Moment hierarchy for the transverse-field Ising ferromagnet on the pendant-spin CdSO₄ net, J = (−1, −1, −1), h = 3

Spins 1/2 with Pauli matrices X, Y, Z sit on the infinite CdSO₄ net with one extra site hanging from every site. Its 3D cell has four sites (A1, A2, B1, B2), and A1(1,0,0) is A1 shifted by (1,0,0) cells. Each cell's six bonds form three symmetry classes:
class 1, J₁ = −1: A1–A1(1,0,0), A2–A2(0,1,0) (making chains)
class 2, J₂ = −1: A1–A2, A1–A2(0,0,1) (making chains)
class 3, J₃ = −1: A1–B2, A2–B1 (to the pendant sites, making dimers)
H = Σ J ZᵢZⱼ − h Σ Xᵢ counts each bond once, with h = 3. Bound the ground-state energy per site, e.

Bounds and proved ranges are rounded outwards (lower ends down, upper ends up), and a tiny safety margin can shift even round values. Gaps and percentages come from the printed numbers.

Let z₁, z₂, z₃ be the means of ⟨ZZ⟩ over each class and x(A), x(B) those of ⟨X⟩ over each letter's sites. Then e = −0.5 z₁ − 0.5 z₂ − 0.5 z₃ − 1.5 x(A) − 1.5 x(B). Squares give a first bound. Products are symmetrized, so that anticommuting strings cancel, and a string outside H is bounded by ±1.
Call A1 site 0 and A1(1,0,0), A1(−1,0,0), A2, A2(0,0,1), B2 sites 1 to 5, with T₁ = Z₀Z₁+Z₀Z₂, T₂ = Z₀Z₃+Z₀Z₄, T₃ = Z₀Z₅ and T₄ = X₀. For V = −1.2 + 0.17 T₁ + 0.17 T₂ + T₄,
  0 ≤ V² = 1.44 − 0.408 T₁ − 0.408 T₂ − 2.4 T₄ + 0.0289 T₁² + 0.0578 T₁T₂ + 0.34 T₁T₄ + 0.0289 T₂² + 0.34 T₂T₄ + T₄².
On average T₁ = 2z₁, T₂ = 2z₂, T₄ = x(A), T₁² ≤ 4, T₁T₂ ≤ 4, T₁T₄ = 0, T₂² ≤ 4, T₂T₄ = 0 and T₄² = 1, so −0.816 z₁ − 0.816 z₂ − 2.4 x(A) ≥ −2.9024.
Call B1 site 0 and A2 site 1, with T₁ = Z₀Z₁ and T₂ = X₀. For V = −1.05 + 0.33 T₁ + T₂,
  0 ≤ V² = 1.1025 − 0.693 T₁ − 2.1 T₂ + 0.1089 T₁² + 0.66 T₁T₂ + T₂².
On average T₁ = z₃, T₂ = x(B), T₁² = 1, T₁T₂ = 0 and T₂² = 1, so −0.693 z₃ − 2.1 x(B) ≥ −2.2114.
Multiplying by 0.6127 and 5/7 and adding gives e ≥ −3.35788 + R, with the remainder R = −0.00004 z₁ − 0.00004 z₂ − 0.005 z₃ − 0.02952 x(A) (rounded away from zero). Since z₁ ≤ 1, z₂ ≤ 1, z₃ ≤ 1 and x(A) ≤ 1, R ≥ −0.0346. So e ≥ −3.3925.

Any state bounds e from above. These repeat a unit along the given cell vectors, perhaps with commuting or disjoint gates on top, so that interval arithmetic can evaluate them on the infinite lattice.
optimized unit | repeated by | e ≤
four unentangled spins | (1,0,0) (0,1,0) (0,0,1) | −3.1019
four spins with 6 commuting gates exp(−iθSᶻSᶻ), one a bond, in local axes | (1,0,0) (0,1,0) (0,0,1) | −3.1398
one 16-site cluster | (2,0,0) (1,0,−1) (1,−2,0) | −3.1295
one 16-site cluster joined by two 4-site gates | (2,0,0) (0,2,0) (0,0,1) | −3.1391

The matrix ⟨P†Q⟩ over any list of operators is positive semidefinite in every state. A ground state averaged over symmetries keeps its energy, so entries can be equated under translations and 16 point operations, and many vanish or coincide by spin symmetries and time reversal. Optimizing over the remaining entries, or moments, is a semidefinite program, whose dual certificate is verified in interval arithmetic. Lists are centred on A1 and B1, with 1 included, and reach is the sum of an operator's sites' distances from the centre, in bonds. For example, with A1, A1(1,0,0), A2, B2 as sites 0 to 3, the matrix's real part includes
P \ Q | Z₀ | Z₁ | Z₂ | Z₃ | iY₀
Z₀ | 1 | z₁ | z₂ | z₃ | x(A)
Z₁ | z₁ | 1 | ⟨Z₁Z₂⟩ | ⟨Z₁Z₃⟩ | 0
Z₂ | z₂ | ⟨Z₁Z₂⟩ | 1 | ⟨Z₂Z₃⟩ | 0
Z₃ | z₃ | ⟨Z₁Z₃⟩ | ⟨Z₂Z₃⟩ | 1 | 0
iY₀ | x(A) | 0 | 0 | 0 | 1

rung | operators added (how many at each centre) | moments | e ≥ | relative gap to −3.1398 | uncertified z₁, z₂, z₃, x(A), x(B) | seconds
1 | X, Y, Z to reach 1 (18+6); H's own bond strings to reach 1 (5+1) | 34 | −3.2269 | 2.8% | 0.47, 0.47, 0.25, 0.79, 0.97 | <0.1
2 | other Pauli strings on bonds to reach 1 (40+8) | 57 | −3.2108 | 2.3% | 0.43, 0.43, 0.22, 0.81, 0.97 | <0.1
3 | products of spins two steps apart to reach 2 (234+36) | 1348 | −3.1611 | 0.68% | 0.39, 0.39, 0.21, 0.81, 0.98 | 2
4 | other Pauli strings on bonds to reach 3 (168+40) | 2935 | −3.1590 | 0.61% | 0.38, 0.38, 0.21, 0.81, 0.98 | 11
Three-spin products live on connected triples.

Starting from rung 3's −3.1611, each group of operators is either dropped or extended by one shell, and the extensions' gains were used to choose rung 4:
operators | e ≥ if dropped | next reach (how many) | moments | e ≥ if extended
X, Y, Z | −3.1620 | 2 (66+18) | 1520 | −3.1608
H's own bond strings | −3.1614 | 3 (21+5) | 1583 | −3.1609
other Pauli strings on bonds | −3.1648 | 3 (168+40) | 2935 | −3.1590
products of spins two steps apart | −3.2108 | not run | – | –
three-spin products | absent | 2 (270+0) | 1630 | −3.1599
Dropping products of spins two steps apart costs most, 0.0497 or 233% of that rung's gap. Of the extensions that were run, that of other Pauli strings on bonds gains most, 0.0021 or 9.9% of that rung's gap.

Rung 4 raises the −3.3925 worked out above to −3.1590, with a separate certificate that isn't printed. So −3.1590 ≤ e ≤ −3.1398, which is 0.0379 to 0.0571 below the unentangled state's −3.1019. Quantum Monte Carlo on 1024 sites at temperature 1/10 gives an uncertified −3.1447 ± 0.0007, 74% of the way from the lower bound to the upper. Minimizing and maximizing a mean under rung 3 and e ≤ −3.1398 bounds it too.
symmetry-averaged mean | rung 4, uncertified | best trial state | proved range
z₁ | 0.377 | 0.411 | 0.162 to 0.597
z₂ | 0.377 | 0.411 | 0.162 to 0.597
z₃ | 0.206 | 0.202 | not run
x(A) | 0.810 | 0.776 | not run
x(B) | 0.976 | 0.975 | 0.928 to 0.998
ZZ on A1–A2(1,0,0) (2 steps) | 0.315 | not run | 0.069 to 0.569
ZZ on A1–B1 (2 steps) | 0.116 | not run | −0.011 to 0.259
ZZ on A1–A1(0,1,0) (3 steps) | 0.318 | not run | −0.072 to 0.596
ZZ on A1–A2(1,1,0) (3 steps) | 0.318 | not run | not run
ZZ on A1–A1(1,1,0) (4 steps) | 0.356 | not run | not run

At other values of h, rung 3 and a state with commuting gates, its repeating unit and angles chosen afresh for each row, give these bounds, beside some of the rung's uncertified means:
h | e ≥ | e ≤ | relative gap | x(A) | x(B) | ZZ on A1–A2(1,0,0)
0 | −1.5001 | −1.4999 | 0.013% | 0.00 | 0.00 | 1.00
1 | −1.7620 | −1.7614 | 0.034% | 0.22 | 0.72 | 0.95
2 | −2.3593 | −2.3534 | 0.25% | 0.50 | 0.92 | 0.74
4 | −4.1011 | −4.0900 | 0.27% | 0.94 | 0.99 | 0.08
5 | −5.0778 | −5.0730 | 0.095% | 0.97 | 0.99 | 0.03
7 | −7.0544 | −7.0528 | 0.023% | 0.99 | 1.00 | 0.01